Building Bazley's bound for ¹A₁, ³A₁ and ³B₂ in LiH₅⁶⁺ (2 × 3 ladder, R = 1.5 bohr)

Two electrons move in the continuum around fixed nuclei: H(1), Li and H(2) are one row of a square grid of spacing R, and H(3), H(4) and H(5) lie beside them in that order, where R = 1.5. In atomic units Ĥ = h₁ + h₂ + 1/r₁₂, with h = −∇²/2 − 1/r_H(1) − 3/r_Li − 1/r_H(2) − 1/r_H(3) − 1/r_H(4) − 1/r_H(5). Energies omit the nuclear repulsion, 4·1/1.5 + 3·3/1.5 + 2·1/2.121 + 2·3/2.121 + 2·1/3 + 2·1/3.354 ≈ 13.701. The point group is C2v, with H(1) at (0, −1.50, −0.56), Li at (0, 0, −0.56), H(3) at (0, −1.50, 0.94) and H(4) at (0, 0, 0.94) and the others placed by symmetry. In each of the sectors ¹A₁ (totally symmetric), ³A₁ and ³B₂ (transforming like y), the levels are E₀ ≤ E₁ ≤ …, with each multiplet counted once. Which configurations carry the lower bound on E₀?

Bounds are rounded outwards (lower ones down, upper ones up). Gaps and percentages come from the printed numbers.

The states of h below −1.5 are counted by the eigenvalues above 1 of its Birman–Schwinger kernel. Expanding that in 1710 Sturmians, with a bound on the rest, shows that eigenvalue number 29 is at most 0.989, so there are only 28: 12×a₁ + 7×b₂ + 6×b₁ + 3×a₂. Gaussian orbitals |i⟩ approximate those, and 2×b₁ + 4×a₁ + 2×b₂ + a₂ more, marked °, allow for correlation. Bounds on their residuals prove h ≥ Σ eᵢ|i⟩⟨i| − 1.5(1 − P), where P projects on all 37. These are the main ones used below, with their radius about the centre of charge, their mean inverse distance from each kind of centre (which shows where they sit) and their e:

orbital | √⟨r²⟩ | ⟨1/r_H(1)⟩ | ⟨1/r_Li⟩ | ⟨1/r_H(3)⟩ | ⟨1/r_H(4)⟩ | e
1a₁ | 0.781 | 0.67 | 2.98 | 0.48 | 0.69 | −7.472
2a₁ | 1.29 | 0.55 | 0.89 | 0.69 | 1.27 | −4.558
1b₂ | 1.50 | 0.83 | 0.81 | 0.61 | 0.62 | −4.349
3a₁ | 1.75 | 0.84 | 0.81 | 0.50 | 0.62 | −3.718
2b₂ | 1.9 | 0.59 | 0.61 | 0.78 | 0.63 | −3.251
4a₁ | 1.8 | 0.55 | 0.76 | 0.47 | 0.70 | −3.023
5a₁ | 2.0 | 0.47 | 0.72 | 0.73 | 0.64 | −2.876
3b₂ | 2.3 | 0.60 | 0.62 | 0.47 | 0.50 | −2.504
8a₁ | 3.1 | 0.44 | 0.49 | 0.34 | 0.37 | −2.031
9a₁ | 3.2 | 0.35 | 0.46 | 0.36 | 0.49 | −1.789
11a₁ | 3.6 | 0.32 | 0.42 | 0.36 | 0.36 | −1.665
7b₂ | 3.9 | 0.38 | 0.38 | 0.31 | 0.33 | −1.543
15a₁° | 2.2 | 0.49 | 1.13 | 0.48 | 1.20 | −0.795
16a₁° | 2.2 | 0.60 | 2.24 | 0.52 | 0.57 | −0.518

Without repulsion a configuration has its bare energy, the sum of its e. A state with an electron outside P is only known to lie above −7.472 − 1.5 = −8.972, a ceiling on every bound from these orbitals. Bazley's projection restores part of the repulsion: by Cauchy–Schwarz, 1/r₁₂ is at least the operator that is (Q r₁₂ Q)⁻¹ on a set Q of configurations and 0 elsewhere, so that replacement lowers every level. A bound is set either by an eigenvalue of the matrix inside Q or by something left outside. Q starts from the lowest configuration. Each later step adds the lowest one outside if that holds the bound down, and otherwise the one that gains most at that step. The first few give a certificate: with their bare energies D on a diagonal and a rounded matrix M ≥ Q r₁₂ Q, completing squares in D + M⁻¹ − x leaves as many negative ones as there are eigenvalues below x. That is done with the exact M⁻¹ and shown rounded, without terms under 0.0005, and rounding M and x can leave it a little below the table's row for the same configurations. The conclusions use each table's last row, and not these short certificates.

¹A₁ has 16·17/2 (a₁⊗a₁) + 9·10/2 (b₂⊗b₂) + 8·9/2 (b₁⊗b₁) + 4·5/2 (a₂⊗a₂) = 227 configurations. From above, 128 correlated Gaussians give −13.2278, which leaves 1.7162 to recover from bare (1a₁)².

added to Q | its bare energy | bound set by | E₀ ≥ | recovered
(1a₁)² | −7.472 − 7.472 = −14.944 | Q's matrix | −13.586 | 79.1%
1a₁ 2a₁ | −7.472 − 4.558 = −12.030 | Q's matrix | −13.559 | 80.7%
1a₁ 3a₁ | −7.472 − 3.718 = −11.190 | Q's matrix | −13.540 | 81.8%
1a₁ 5a₁ | −7.472 − 2.876 = −10.348 | Q's matrix | −13.522 | 82.9%
1a₁ 16a₁° | −7.472 − 0.518 = −7.990 | Q's matrix | −13.503 | 84.0%
1a₁ 11a₁ | −7.472 − 1.665 = −9.137 | Q's matrix | −13.489 | 84.8%
1a₁ 8a₁ | −7.472 − 2.031 = −9.503 | Q's matrix | −13.481 | 85.2%
all 227 |  | Q's matrix | −13.384 | 90.9%

For the first three, with x = −13.541:

rows of M | rows of M⁻¹, to four decimals | diagonal of D + M⁻¹ − x
0.737  −0.179  −0.151 | 1.4204  0.1594  0.1212 | 0.0174
−0.179  1.524  0.094 | 0.1594  0.6764  −0.0240 | 2.1874
−0.151  0.094  1.646 | 0.1212  −0.0240  0.6200 | 2.9710

The quadratic form is about 2.971(v₃ + 0.041v₁ − 0.008v₂)² + 2.187(v₂ + 0.073v₁)² + 0.0007v₁². Outside Q nothing is below 1a₁ 4a₁ at −10.495, so E₀ ≥ −13.541, against the table's −13.540.

³A₁ has 16·15/2 (a₁⊗a₁) + 9·8/2 (b₂⊗b₂) + 8·7/2 (b₁⊗b₁) + 4·3/2 (a₂⊗a₂) = 190 configurations. From above, 128 correlated Gaussians give −11.3356, which leaves 0.6944 to recover from bare 1a₁ 2a₁.

added to Q | its bare energy | bound set by | E₀ ≥ | recovered
1a₁ 2a₁ | −7.472 − 4.558 = −12.030 | Q's matrix | −11.414 | 88.7%
1a₁ 5a₁ | −7.472 − 2.876 = −10.348 | Q's matrix | −11.400 | 90.7%
2a₁ 4a₁ | −4.558 − 3.023 = −7.581 | Q's matrix | −11.395 | 91.4%
1a₁ 4a₁ | −7.472 − 3.023 = −10.495 | Q's matrix | −11.390 | 92.2%
2a₁ 3a₁ | −4.558 − 3.718 = −8.276 | Q's matrix | −11.388 | 92.5%
2a₁ 15a₁° | −4.558 − 0.795 = −5.353 | Q's matrix | −11.387 | 92.6%
2a₁ 9a₁ | −4.558 − 1.789 = −6.347 | Q's matrix | −11.385 | 92.9%
all 190 |  | Q's matrix | −11.362 | 96.2%

For the first three, with x = −11.396:

rows of M | rows of M⁻¹, to four decimals | diagonal of D + M⁻¹ − x
1.623  −0.334  −0.179 | 0.6418  0.0987  0.0483 | 0.0078
−0.334  2.148  0.048 | 0.0987  0.4810  −0.0024 | 1.5290
−0.179  0.048  2.281 | 0.0483  −0.0024  0.4422 | 4.2572

The quadratic form is about 4.257(v₃ + 0.011v₁ − 0.001v₂)² + 1.529(v₂ + 0.065v₁)² + 0.0009v₁². Outside Q nothing is below 1a₁ 3a₁ at −11.190, so E₀ ≥ −11.396, against the table's −11.395.

³B₂ has 16·9 (a₁⊗b₂) + 8·4 (b₁⊗a₂) = 176 configurations. From above, 128 correlated Gaussians give −11.1093, which leaves 0.7117 to recover from bare 1a₁ 1b₂.

added to Q | its bare energy | bound set by | E₀ ≥ | recovered
1a₁ 1b₂ | −7.472 − 4.349 = −11.821 | Q's matrix | −11.191 | 88.5%
1a₁ 3b₂ | −7.472 − 2.504 = −9.976 | Q's matrix | −11.175 | 90.8%
1b₂ 3a₁ | −4.349 − 3.718 = −8.067 | Q's matrix | −11.168 | 91.8%
1a₁ 2b₂ | −7.472 − 3.251 = −10.723 | Q's matrix | −11.162 | 92.6%
3a₁ 3b₂ | −3.718 − 2.504 = −6.222 | Q's matrix | −11.160 | 92.9%
1a₁ 7b₂ | −7.472 − 1.543 = −9.015 | Q's matrix | −11.157 | 93.3%
2a₁ 2b₂ | −4.558 − 3.251 = −7.809 | Q's matrix | −11.155 | 93.6%
all 176 |  | Q's matrix | −11.135 | 96.4%

For the first three, with x = −11.169:

rows of M | rows of M⁻¹, to four decimals | diagonal of D + M⁻¹ − x
1.587  −0.349  −0.219 | 0.6600  0.1014  0.0548 | 0.0080
−0.349  2.232  0.074 | 0.1014  0.4640  −0.0049 | 1.6570
−0.219  0.074  2.500 | 0.0548  −0.0049  0.4049 | 3.5069

The quadratic form is about 3.507(v₃ + 0.016v₁ − 0.001v₂)² + 1.657(v₂ + 0.061v₁)² + 0.0009v₁². Outside Q nothing is below 1a₁ 2b₂ at −10.723, so E₀ ≥ −11.169, against the table's −11.168.

Taking out of the full Q every configuration with an orbital of one symmetry lowers the bounds by:

orbitals | ¹A₁ | ³A₁ | ³B₂
a₁ | 1.560 (to bare (1a₁)²) | 0.668 (to bare 1a₁ 2a₁) | 0.686 (to bare 1a₁ 1b₂)
b₂ | 0.016 | 0.003 | 0.686 (to bare 1a₁ 1b₂)
b₁ | 0.019 | 0.002 | 0.003
a₂ | under 0.001 | under 0.001 | 0.003

The full bounds took 62 s. In the vector that attains each (uncertified), the slack comes from the projected repulsion and from replacing h by e. Those two parts reach from the unrounded bound up to that vector's own true energy, and so need not add up to the gap to the Gaussians' upper bound. That gap is also given relative to the ionization energy (the ion's ground energy, from a separate trial function, less this level's upper bound: −7.462 + 13.227 = 5.765 for ¹A₁, −7.462 + 11.335 = 3.873 for ³A₁, −7.462 + 11.109 = 3.647 for ³B₂).

sector | leading weights | true − projected repulsion | ⟨h₁ + h₂⟩ − bare | gap
¹A₁ | (1a₁)² 0.978, 1a₁ 2a₁ 0.011, 1a₁ 3a₁ 0.0044 | 1.6328 − 1.4764 = 0.1564 | 0.0218 | 0.1562 (2.7%)
³A₁ | 1a₁ 2a₁ 0.987, 1a₁ 5a₁ 0.0061, 1a₁ 4a₁ 0.0027 | 0.6578 − 0.6464 = 0.0114 | 0.0161 | 0.0264 (0.68%)
³B₂ | 1a₁ 1b₂ 0.983, 1a₁ 2b₂ 0.0094, 1a₁ 3b₂ 0.0059 | 0.6715 − 0.6585 = 0.0130 | 0.0144 | 0.0257 (0.70%)